Frustrating spins 1 on a 9-site fragment of the kagome lattice

All 9 sites have spin s = 1. H = Σ J Sᵢ·Sⱼ over 11 bonds:
J = 1 on 1–3, 2–3, 3–5, 4–5, 5–6, 5–7, 6–8, 7–9
J = x on 1–2, 3–4, 6–7
As x rises from 0, bound the first point x* at which the ground state's total spin changes.

Bounds are rounded outwards (lower ones down, upper ones up), and the intercepts and slopes of the states' lines are rounded up. Percentages come from the printed bounds.

Write H = A + xB. For x ≤ 0, Lieb–Mattis applies to the sublattices {1,2,5,8,9} and {3,4,6,7}, of spins 5×1 = 5 and 4×1 = 4, so S = 1. Let E be the lowest energy with S = 1, and F that of the other 9 sectors. Certified diagonalization (0.6 s) gives, at x = 0:
S | multiplets | energy ≥ | slope ⟨B⟩ ≤
0 | 232 | −10.265 | 2.594
1 | 603 | −10.829 | 2.470
2 | 750 | −10.379 | 2.190
3 | 672 | −9.552 | 2.036
4 | 468 | −8.254 | 2.110
The 5 sectors left out have energy ≥ −6.482.

Split B into solvable pieces:
  S₁·S₂ ≥ −1×(1 + 1) = −2
  S₃·S₄ ≥ −1×(1 + 1) = −2
  S₆·S₇ ≥ −1×(1 + 1) = −2
So B ≥ −2 − 2 − 2 = −6. By Weyl, F ≥ −10.379 − 6x while E's state at x = 0 gives E ≤ −10.828 + 2.47x, so x* ≥ 0.449/8.47 ≥ 0.0530.

E and F are concave, so they lie above their chords and below their states' lines ⟨A⟩ + x⟨B⟩. The spin holds while one of E's lines is under F's chords, and has changed once one of F's lines is under E's chords. A coarse scan first finds the spin changed at x = 0.5, so start there.
x = 0.5: E ≥ −9.746 with line −10.611 + 1.733x, and F ≥ −9.757 (S = 0) with line −9.614 − 0.282x.
  −10.611 + 1.733x minus F's chord is −0.232 at 0 and 0.0125 at 0.5, so x* ≥ 0.5×0.232/0.2445 ≥ 0.474.
  −9.614 − 0.282x minus E's chord is 1.215 at 0 and −0.009 at 0.5, so x* ≤ 0.5×1.215/1.224 ≤ 0.497.
x = 0.49: E ≥ −9.7628 with line −10.6233 + 1.7563x, and F ≥ −9.7534 (S = 0) with line −9.6253 − 0.2612x.
  [0, 0.49] is safe: at worst, at 0.49, −9.762 < −9.754.
  −10.6233 + 1.7563x minus F's chord is −0.009313 at 0.49 and 0.01185 at 0.5, so x* ≥ 0.49 + 0.01×0.009313/0.021163 ≥ 0.4944.
  −9.6253 − 0.2612x minus E's chord is 0.009512 at 0.49 and −0.0099 at 0.5, so x* ≤ 0.49 + 0.01×0.009512/0.019412 ≤ 0.4950.

So 0.4944 ≤ x* ≤ 0.4950. The width is 0.12% of the lower end, and Weyl's bound reached 11% of that end. To first order in x, S = 2 would cross at (−10.379 + 10.829)/(2.47 − 2.19) ≈ 1.61. Classical spins start to cant near 0.500. Further diagonalization finds a ground state with S = 0 at x = 0.496, 0.5, 1 and 1.5; S = 1 at x = 2, 3, 5 and 10.